Quantum bond vibrations in a C₂₈H₁₆⁺ skeleton with seven six-membered rings

In a Su–Schrieffer–Heeger model without Coulomb terms, 27 π electrons in all, each of spin ½, move on 28 carbon atoms, bonded along 1–2–3–4–5–6–7–8–9–10–11–12–13–14–9, 1–21–20–19–3, 2–28–27–26–4, 5–10, 7–25–24–23–22–8, 11–19, 12–18–17–16–15–13. The one-electron matrix h has −t on each of the 34 bonds, and each t is the coordinate of its own untruncated oscillator, with the potential (t − 1)²/κ and the quantum ω. In units of an unstrained bond's hopping, κ = 0.6 and ω = 0.1. Enclose the ground energy E, counted from the free oscillators' zero-point energy.

Bounds are rounded outwards (lower ones down, upper ones up), and both terms of a bond's energy are rounded so as to lower it. The tables' gaps come from the printed numbers.

At t = 1, det(x + h) = (x − 1)²(x + 1)²(x²⁴ − 32x²² + 444x²⁰ − 3520x¹⁸ + 17685x¹⁶ − 59012x¹⁴ + 133194x¹² − 202996x¹⁰ + 204582x⁸ − 130249x⁶ + 48002x⁴ − 8554x² + 441). The occupied Hückel levels are −2.647, −2.307, −2.204, −1.830, −1.754, −1.573, −1.376, −1.189, −1.166, −1.000, −1.000, −0.842, −0.673, −0.286, the last singly, which before rounding give −39.409. A Lewis structure that doubles 1–21, 2–28, 3–4, 5–6, 7–25, 8–22, 9–14, 10–11, 12–18, 13–15, 16–17, 19–20, 23–24, at t = 1.6, gives E ≤ −13·2.6 = −33.8.

At any geometry the electrons' energy is at least −tr|X| − μ, with X = h − μ, and tr|X| ≤ tr(A + XA⁻¹X)/2 for every matrix A > 0. That is quadratic in the t's, so H lies above a set of softened harmonic oscillators. For μ = 0 and a diagonal A, each atom adds −A/2. A bond gains −ct², with c the mean of 1/A on its two atoms, and its ground energy is −c/(1 − κc) + (ω/2)(√(1 − κc) − 1).
A = 2.2, as in McClelland's bound, gives E ≥ −28·1.1 − 34(0.625 + 0.0074) = −52.3016. Better, take A = 2 on the 16 atoms with two bonds and 2.4 on the twelve atoms with three bonds:
ten bonds of type 2–2: c = 1/2, 1 − κc = 7/10, energy −0.7143 − 0.0082
twelve bonds of type 2–3: c = 11/24, 1 − κc = 29/40, energy −0.6322 − 0.0075
twelve bonds of type 3–3: c = 5/12, 1 − κc = 3/4, energy −0.5556 − 0.0067
So E ≥ −(16·2 + 12·2.4)/2 − 10·0.7225 − 12·0.6397 − 12·0.5623 = −52.049.

From above, relaxing the bonds to t = 1 + κp, with p the bond order, moves the levels to −3.50, −3.10, −2.97, −2.48, −2.39, −2.13, −1.89, −1.62, −1.58, −1.36, −1.33, −1.16, −0.96, −0.41, at an elastic cost of 6.979. From the unrounded levels, that determinant gives E ≤ −46.378, and mixing in states with one phonon and one electron–hole pair gives E ≤ −46.480 (40 ms). The tables give upper minus lower bound relative to the upper bound's gain over Hückel, here 7.071. The choice A = |X|, with μ at the Fermi level, makes the inequality exact at one geometry, but here μ lies on the half-filled level, so |X| is singular. The first two rows are worked above, and the last bound is a separate certificate with a full matrix A.
A | E ≥ | gap
a number | −52.3016 | 82%
by number of bonds | −52.049 | 79%
optimized (40 ms) | −46.944 | 6.6%

The optimized A leaves frequencies of 0.57 to 0.86 times ω. Against the determinant it loses 0.566, 22% of that in the potential's minimum and 78% in zero-point energy, while the phonon admixture gains 0.102. Uncertified:
bonds | relaxed t | mean t in the lower bound
1–2, 6–7 | 1.33 | 1.32
1–21, 27–28 | 1.41 | 1.41
2–3, 3–4, 7–8 | 1.32 | 1.32
2–28, 7–25, 13–14, 13–15 | 1.33 | 1.33
3–19 | 1.31 | 1.31
4–5 | 1.26 | 1.25
4–26 | 1.37 | 1.37
5–6 | 1.38 | 1.39
5–10 | 1.30 | 1.29
8–9 | 1.26 | 1.26
8–22, 16–17, 19–20, 23–24 | 1.36 | 1.36
9–10 | 1.31 | 1.30
9–14, 26–27 | 1.39 | 1.38
10–11 | 1.34 | 1.34
11–12 | 1.29 | 1.29
11–19 | 1.28 | 1.27
12–13 | 1.32 | 1.31
12–18 | 1.35 | 1.34
15–16 | 1.43 | 1.43
17–18 | 1.43 | 1.42
20–21 | 1.39 | 1.39
22–23 | 1.42 | 1.42
24–25 | 1.44 | 1.43

one change | range of relaxed t | E ≥, optimized A | E ≤ | gap
ω = 0.03 | as above | −46.610 | −46.410 | 2.9%
ω = 0.3 | as above | −47.756 | −46.648 | 15%
ω = 0.5 | as above | −48.495 | −46.786 | 23%
ω = 1 | as above | −50.199 | −47.057 | 41%
κ = 0.1 | 1.04 to 1.07 | −40.716 | −40.591 | 11%
κ = 0.2 | 1.09 to 1.14 | −41.975 | −41.771 | 8.6%
κ = 0.3 | 1.13 to 1.22 | −43.225 | −42.950 | 7.8%
κ = 1.2 | 1.49 to 1.90 | −54.331 | −53.528 | 5.7%
κ = 1.5 | 1.59 to 2.14 | −58.024 | −57.051 | 5.5%